Effective mass along ∇x from the ground state's density, in a hexagonal lattice with space group P6/mmm

In the infinite continuum, H = −∇² + (∇²√ρ)/√ρ has ground state √ρ, where

ρ = 1 − 0.3 C₁
C₁ = [cos x + cos y + cos(x − y)] cos z

The coordinates are the phases of the reciprocal basis vectors, in which ∇² = ∂x² + ∂x∂y + ∂y² + 0.5∂z². For small k along ∇x the lowest band is φ|k|². Bound φ = m/m*, which is also a mean-field condensate's superfluid fraction at this density.

Bounds are rounded outwards (lower ones down, upper ones up). Percentages come from the printed numbers.

For periodic u, the state √ρ exp(iκ(x + u)) has energy κ²J, where J = ⟨ρ|∇(x + u)|²⟩ is a mean over the cell. The best u is exact to order κ², so φ = min J. Term by term, 0.1 ≤ ρ ≤ 1.9, so φ ≥ 0.1. By Cauchy–Schwarz, any conserved current also gives a lower bound. A uniform one gives φ ≥ 1/⟨1/ρ⟩ ≥ 0.90. At fixed x, ρ averages to 1, so no u(x) improves on φ ≤ 1.

Any u has a residual r = ∇·ρ∇(x + u), and correcting it would lower J by exactly ⟨r (−∇·ρ∇)⁻¹ r⟩. Replacing ρ there by its extremes puts the minimum between J − R/0.1 and J − R/1.9, where R = ⟨r (−∇²)⁻¹ r⟩. These twelve waves are needed, with −∇²f = tf:

wave | t | mean square
f₁ = sin x cos z | 1.5 | 1/4
f₂ = sin y cos z + sin(x − y) cos z | 1.5 | 1/2
f₃ = sin x | 1 | 1/2
f₄ = sin y + sin(x − y) | 1 | 1
f₅ = sin(2x − y) + sin(x + y) | 3 | 1
f₆ = sin x cos 2z | 3 | 1/4
f₇ = sin y cos 2z + sin(x − y) cos 2z | 3 | 1/2
f₈ = sin 2x | 4 | 1/2
f₉ = sin 2y + sin(2x − 2y) | 4 | 1
f₁₀ = sin(2x − y) cos 2z + sin(x + y) cos 2z | 5 | 1/2
f₁₁ = sin 2x cos 2z | 6 | 1/4
f₁₂ = sin 2y cos 2z + sin(2x − 2y) cos 2z | 6 | 1/2

∇x·∇C₁ = −f₁ − 0.5 f₂. So u = 0 has r = 0.3 f₁ + 0.15 f₂ and R = 0.3²×(1/4)/1.5 + 0.15²×(1/2)/1.5 ≈ 0.02250, giving 0.775 ≤ φ ≤ 0.989, which gains nothing from below. Next vary u in f₁ and f₂.

−∇·(C₁∇f₁) = (1/8) f₄ + (3/8) f₅ + (3/8) f₇ + (1/2) f₈ + (5/8) f₁₀ + (3/4) f₁₁
−∇·(C₁∇f₂) = (1/4) f₃ − (1/8) f₄ + (3/8) f₅ + (3/4) f₆ − (3/8) f₇ + (1/2) f₉ + (5/8) f₁₀ + (3/4) f₁₂

With coefficients c₁ and c₂, J = 1 − 0.15 c₁ − 0.15 c₂ + 0.375 c₁² + 0.75 c₂². Near its minimum, u = 0.2 f₁ + 0.1 f₂ has J ≈ 0.9775 and
r = 0.0075 f₃ + 0.00375 f₄ + 0.03375 f₅ + 0.0225 f₆ + 0.01125 f₇ + 0.03 f₈ + 0.015 f₉ + 0.05625 f₁₀ + 0.045 f₁₁ + 0.0225 f₁₂.
Then R ≈ 0.00110 (its largest parts being 35% from f₅, 29% from f₁₀ and 10% from f₈), so 0.966 ≤ φ ≤ 0.977. The best u has the symmetry of ∇x·∇ρ, and all such waves up to a cutoff give:

symmetrized waves in u | J ≤ | φ ≥ | φ ≤ | width/(1 − φ) | time
4 with t ≤ 1.5 | 0.978 | 0.966 | 0.977 | 46% | 39 ms
10 with t ≤ 4 | 0.9769 | 0.9715 | 0.9766 | 21% | 1 ms
24 with t ≤ 7.5 | 0.97619 | 0.97570 | 0.97616 | 1.9% | 22 ms
55 with t ≤ 13.5 | 0.97612 | 0.97600 | 0.97611 | 0.46% | 10 ms
122 with t ≤ 25 | 0.976096 | 0.976083 | 0.976095 | 0.050% | 25 ms
280 with t ≤ 43.5 | 0.97609261 | 0.97609161 | 0.97609256 | 0.0040% | 50 ms
617 with t ≤ 76 | 0.97609239 | 0.97609233 | 0.97609238 | 0.00021% | 0.2 s

So 1.02449319 ≤ m*/m ≤ 1.02449325. Second order in ρ − 1 gives 1 − 0.02250, which is provably too high, by about 5.9% of 1 − φ. Along ∇z, φ lies in [0.9761, 0.9762], so that direction is lighter.

Changing the modulation gives:

ρ | second order | certified φ
1 − 0.15 C₁ | 0.9944 | [0.9943, 0.9944]